Positive operators on three qubits: is AB + BA ≥ 0?

X, Y, Z are Pauli matrices, and a string is a product of them. Show that A and B are nonnegative, and decide whether AB + BA ≥ 0, as it would be for numbers.
  (a) A = 8 + 4X₁X₂ + Z₂ + 3X₂Z₃; B = 6 − Z₁Z₂ − 2Y₁Y₂ − 3Z₁Z₃
  (b) A = 4 − 2X₁X₂ + 2Z₂ − X₂Z₃; B = 6 + 2Z₁Z₂ + 2Y₁Y₂ + 3Z₁Z₃
  (c) A = 5 + 3X₁X₂ + Z₂ − X₂Z₃; B = 7 + 3Z₁Z₂ + 2Y₁Y₂ + 3Z₁Z₃
  (d) A = 9 + 4X₁X₂ − 2Z₂ + 4X₂Z₃; B = 6 − 3Z₁Z₂ + 2Y₁Y₂ − 2Z₁Z₃

Bounds are rounded outwards (lower ones down, upper ones up).

(a) A sum Σ aP of mutually anticommuting strings squares to Σ a², so it is at least −√(Σ a²). Splitting the terms into such groups,
  4X₁X₂ + Z₂ ≥ −√(16 + 1) = −√17
  3X₂Z₃ ≥ −3
and A ≥ 5 − √17 ≥ 0.87. Likewise
  −2Y₁Y₂ − 3Z₁Z₃ ≥ −√(4 + 9) = −√13
  −Z₁Z₂ ≥ −1
and B ≥ 5 − √13 ≥ 1.39. If A and B commuted, that would settle it. But AB − BA = 24iY₁X₂Z₃ + 4iY₁X₂ + 6iZ₁Y₂Z₃ − 12iY₁Z₂Z₃.

Anticommuting pairs drop out of the symmetric product: AB + BA = 96 − 24Y₁Y₂ + 48X₁X₂ − 2Z₁ − 6Z₁Z₂Z₃ + 12Z₂ − 18Z₁X₂ + 36X₂Z₃ − 48Z₁Z₃. The question is whether M = AB + BA = 96 + 2H is nonnegative, where H = −12Y₁Y₂ + 24X₁X₂ − Z₁ − 3Z₁Z₂Z₃ + 6Z₂ − 9Z₁X₂ + 18X₂Z₃ − 24Z₁Z₃.

Take the state (unnormalized, with Z = 1 on ↑):
  3|↑↑↑⟩ − 2|↑↓↑⟩ + |↓↑↑⟩ − 2|↓↓↑⟩ on sites 1, 2 and 3, with ⟨Z₁⟩ = ⟨Y₁Y₂⟩ = ⟨Z₁Z₃⟩ = ⟨Z₁Z₂Z₃⟩ = 4/9, ⟨Z₂⟩ = 1/9, ⟨X₁X₂⟩ = ⟨X₂Z₃⟩ = −8/9, ⟨Z₁X₂⟩ = −4/9
This gives ⟨H⟩ = −12·(4/9) + 24·(−8/9) − 4/9 − 3·(4/9) + 6·(1/9) − 9·(−4/9) + 18·(−8/9) − 24·(4/9) = −454/9 ≤ −50.4444. Then ⟨M⟩ = 96 + 2·(−454/9) = −44/9 ≤ −4.8888, so the inequality is false. M's least eigenvalue (uncertified) is about −5.224.

(b) Grouping the terms,
  −2X₁X₂ + 2Z₂ ≥ −√(4 + 4) = −2√2
  −X₂Z₃ ≥ −1
and A ≥ 3 − 2√2 ≥ 0.17. Likewise
  2Y₁Y₂ + 3Z₁Z₃ ≥ −√(4 + 9) = −√13
  2Z₁Z₂ ≥ −2
and B ≥ 4 − √13 ≥ 0.39. But AB − BA = 12iY₁X₂Z₃ − 8iY₁X₂ + 4iZ₁Y₂Z₃ − 4iY₁Z₂Z₃.

Now AB + BA = 48 + 24Y₁Y₂ + 24Z₁Z₂ − 24X₁X₂ + 8Z₁ + 12Z₁Z₂Z₃ + 24Z₂ − 6Z₁X₂ − 12X₂Z₃ + 24Z₁Z₃. The question is whether M = AB + BA = 48 + 2H is nonnegative, where H = 12Y₁Y₂ + 12Z₁Z₂ − 12X₁X₂ + 4Z₁ + 6Z₁Z₂Z₃ + 12Z₂ − 3Z₁X₂ − 6X₂Z₃ + 12Z₁Z₃.

Take the state:
  |↑↑↓⟩ − 5|↑↓↓⟩ + |↓↓↓⟩ on sites 1, 2 and 3, with ⟨Z₁⟩ = 25/27, ⟨Z₂⟩ = ⟨Z₁Z₃⟩ = −25/27, ⟨X₁X₂⟩ = 2/27, ⟨Y₁Y₂⟩ = −2/27, ⟨Z₁X₂⟩ = −10/27, ⟨Z₁Z₂⟩ = −23/27, ⟨X₂Z₃⟩ = 10/27, ⟨Z₁Z₂Z₃⟩ = 23/27
This gives ⟨H⟩ = 12·(−2/27) + 12·(−23/27) − 12·(2/27) + 4·(25/27) + 6·(23/27) + 12·(−25/27) − 3·(−10/27) − 6·(10/27) + 12·(−25/27) = −716/27 ≤ −26.5185. Then ⟨M⟩ = 48 + 2·(−716/27) = −136/27 ≤ −5.0370, so the inequality is false. M's least eigenvalue is about −5.204.

(c) Grouping the terms,
  3X₁X₂ + Z₂ ≥ −√(9 + 1) = −√10
  −X₂Z₃ ≥ −1
and A ≥ 4 − √10 ≥ 0.83. Likewise
  2Y₁Y₂ + 3Z₁Z₃ ≥ −√(4 + 9) = −√13
  3Z₁Z₂ ≥ −3
and B ≥ 4 − √13 ≥ 0.39. But AB − BA = −18iY₁X₂Z₃ − 4iY₁X₂ + 6iZ₁Y₂Z₃ − 4iY₁Z₂Z₃.

Now AB + BA = 70 + 2Y₁Y₂ + 18Z₁Z₂ + 42X₁X₂ + 6Z₁ + 6Z₁Z₂Z₃ + 14Z₂ − 6Z₁X₂ − 14X₂Z₃ + 30Z₁Z₃. The question is whether M = AB + BA = 70 + 2H is nonnegative, where H = Y₁Y₂ + 9Z₁Z₂ + 21X₁X₂ + 3Z₁ + 3Z₁Z₂Z₃ + 7Z₂ − 3Z₁X₂ − 7X₂Z₃ + 15Z₁Z₃.

Take the state:
  |↑↑↑⟩ + 4|↑↓↑⟩ − 6|↓↑↑⟩ − 2|↓↓↑⟩ on sites 1, 2 and 3, with ⟨Z₁⟩ = ⟨Z₁Z₃⟩ = −23/57, ⟨Z₂⟩ = 17/57, ⟨X₁X₂⟩ = −52/57, ⟨Y₁Y₂⟩ = −44/57, ⟨Z₁X₂⟩ = −16/57, ⟨Z₁Z₂⟩ = ⟨Z₁Z₂Z₃⟩ = −47/57, ⟨X₂Z₃⟩ = 32/57
This gives ⟨H⟩ = −44/57 + 9·(−47/57) + 21·(−52/57) + 3·(−23/57) + 3·(−47/57) + 7·(17/57) − 3·(−16/57) − 7·(32/57) + 15·(−23/57) = −2171/57 ≤ −38.0877. Then ⟨M⟩ = 70 + 2·(−2171/57) = −352/57 ≤ −6.1754, so the inequality is false. M's least eigenvalue is about −6.273.

(d) Grouping the terms,
  −2Z₂ + 4X₂Z₃ ≥ −√(4 + 16) = −2√5
  4X₁X₂ ≥ −4
and A ≥ 5 − 2√5 ≥ 0.52. Likewise
  2Y₁Y₂ − 2Z₁Z₃ ≥ −√(4 + 4) = −2√2
  −3Z₁Z₂ ≥ −3
and B ≥ 3 − 2√2 ≥ 0.17. But AB − BA = 16iY₁X₂Z₃ + 8iY₁X₂ + 24iZ₁Y₂Z₃ + 16iY₁Z₂Z₃.

Now AB + BA = 108 + 60Y₁Y₂ − 70Z₁Z₂ + 48X₁X₂ + 12Z₁ + 8Z₁Z₂Z₃ − 24Z₂ − 16Z₁X₂ + 48X₂Z₃ − 36Z₁Z₃. The question is whether M = AB + BA = 108 + 2H is nonnegative, where H = 30Y₁Y₂ − 35Z₁Z₂ + 24X₁X₂ + 6Z₁ + 4Z₁Z₂Z₃ − 12Z₂ − 8Z₁X₂ + 24X₂Z₃ − 18Z₁Z₃.

Take the state:
  7|↑↑↑⟩ − 2|↑↓↑⟩ + |↓↑↑⟩ on sites 1, 2 and 3, with ⟨Z₁⟩ = ⟨Z₁Z₃⟩ = 26/27, ⟨Z₂⟩ = 23/27, ⟨X₁X₂⟩ = ⟨Y₁Y₂⟩ = −2/27, ⟨Z₁X₂⟩ = ⟨X₂Z₃⟩ = −14/27, ⟨Z₁Z₂⟩ = ⟨Z₁Z₂Z₃⟩ = 22/27
This gives ⟨H⟩ = 30·(−2/27) − 35·(22/27) + 24·(−2/27) + 6·(26/27) + 4·(22/27) − 12·(23/27) − 8·(−14/27) + 24·(−14/27) − 18·(26/27) = −178/3 ≤ −59.3333. Then ⟨M⟩ = 108 + 2·(−178/3) = −32/3 ≤ −10.6666, so the inequality is false. M's least eigenvalue is about −10.834.